Sturmian bounds for Li₂H₃⁸⁺ as a piece of the face-centred cubic lattice

Nuclei 1–5, of charges 1, 3, 1, 1, 3, are fixed at (0,1,1), (0,2,0), (1,0,1), (1,1,2) and (2,2,2), in units of 1.2/√2. An electron in ℝ³, at distances r₁, …, r₅ from them, has H = −½Δ − 1/r₁ − 3/r₂ − 1/r₃ − 1/r₄ − 3/r₅ in atomic units. We enclose its ground energy E.

Bounds are rounded outwards (lower ones down, upper ones up), and the ratios Mv/v up for E's lower bound and down for its upper one. Gaps and percentages of −E come from the printed bounds.

The point group Cs makes the sites within {1,4} and {2,5} equivalent. The table gives the distances Rᵢⱼ, the potential of the other charges Zⱼ, and ⟨H⟩ (rounded up) in each nucleus's own 1s orbital. Distances, overlaps and matrices are shown rounded, but used unrounded.
site | to 1 | to 2 | to 3 | to 4 | to 5 | Σ Zⱼ/Rᵢⱼ | 1s energy
1 | 0 | 1.2 | 1.2 | 1.2 | 2.08 | 5.61 | −5.20
2 | 1.2 | 0 | 2.08 | 2.08 | 2.4 | 3.05 | −7.54
3 | 1.2 | 2.08 | 0 | 1.2 | 2.08 | 4.55 | −4.58
Site 2 gives E ≤ −7.54, and merging all 9 units of charge gives E ≥ −40.5.

In the inner product of −½Δ + k²/2, k/rᵢ = Σₙ Pᵢₙ/n, where Pᵢₙ projects on the n² Sturmians of shell n about site i (hydrogen orbitals, all with exponent k). So H ≥ −k²/2 exactly when K = Σ ZᵢPᵢₙ/n is at most k (Birman–Schwinger). Past shell N, replacing 1/n by 1/(N+1) raises K and gives a lower bound on E, while replacing it by 0 gives an upper bound. As Σₙ Pᵢₙ = 1, either leaves a finite matrix.

For N = 1, K ≤ 4.5 + ½Σ ZᵢPᵢ₁, and that sum's nonzero eigenvalues are those of Mᵢⱼ = S(Rᵢⱼ)Zⱼ, with the overlap S(R) = (1+kR)e^(−kR). For a positive v, the top one lies between the least and greatest (Mv)ᵢ/vᵢ (Collatz–Wielandt). At k = 6.1, S(1.2) = 0.0055 and the rest are under 0.0005. With v = 1 the greatest ratio is 3.006. So K ≤ 4.5 + 3.006/2 ≤ 6.1, and E ≥ −18.605.
For the upper bound, K ≥ Σ ZᵢPᵢ₁. At k = 3, S(1.2) = 0.126, S(2.08) = 0.014 and S(2.4) = 0.0061. With v = 1 on {2,5} alone the least ratio is 3.018. So K reaches 3.018 ≥ 3, and E ≤ −4.5.

More shells, with k tuned, give these bounds in interval arithmetic. Only functions invariant under Cs are needed, as the ground state is positive.
N | functions | tail 9/(N+1) | lower | upper | gap/(−E) | time
1 | 3 | 9/2 | −18.1 | −4.6 | 178% | 20 ms
2 | 14 | 3 | −12.6 | −5.0 | 100% | 10 ms
3 | 38 | 9/4 | −10.3 | −5.7 | 61% | 20 ms
4 | 80 | 9/5 | −9.05 | −6.44 | 34% | 30 ms
6 | 238 | 9/7 | −8.14 | −7.15 | 13% | 80 ms
8 | 528 | 1 | −7.89 | −7.41 | 6.3% | 0.3 s
12 | 1664 | 9/13 | −7.76 | −7.58 | 2.4% | 3.2 s
From N = 8 to 12 the gap falls like N^−2.4. The upper bound passes site 2's −7.54 by N = 12. An uncertified Ritz calculation in 269 Gaussians gives −7.68.

A cut only misprices the weight beyond it. Here, uncertified, are the N = 12 trial state's weights ⟨Pᵢₙ⟩ in percent, the Gaussians' ⟨1/rᵢ⟩ = −∂E/∂Zᵢ, and the same derivative of the N = 2 lower bound.
site | n=1 | 2 | 3 | 4 | 5 | 6 | 7 | n>7 | ⟨1/rᵢ⟩ | at N=2
1 | 2.8 | 10.1 | 19.0 | 17.6 | 15.8 | 11.7 | 4.7 | 18.3 | 0.734 | 1.67
2 | 42.4 | 6.5 | 2.8 | 4.2 | 8.4 | 10.7 | 7.2 | 17.8 | 1.61 | 3.32
3 | 0.2 | 1.7 | 7.1 | 16.3 | 21.0 | 17.0 | 10.8 | 25.9 | 0.521 | 1.66
So ⟨−½Δ⟩ ≈ −7.682 + 2×0.734 + 6×1.61 + 0.521 ≈ 4.0. Cutting only some sites from 8 shells to 2 drops the lower bound from −7.886 to −10.04 for {2,5} (28% of −E), −8.854 for {1,4} (13%) and −8.459 for {3} (7.6%).

Changing the charge of {2,5}, at N = 8:
charge | E
0.75 | [−3.2297, −3.2219]
1.5 | [−4.280, −4.263]
2.25 | [−5.69, −5.58]
3 | [−7.89, −7.41]
3.75 | [−11.0, −9.7]
4.5 | [−14.8, −12.6]
E is concave in it, with slope −2⟨1/r₂⟩. So the chords from 3 to 2.25 and 3.75 prove 1.1 ≤ ⟨1/r₂⟩ ≤ 2.40.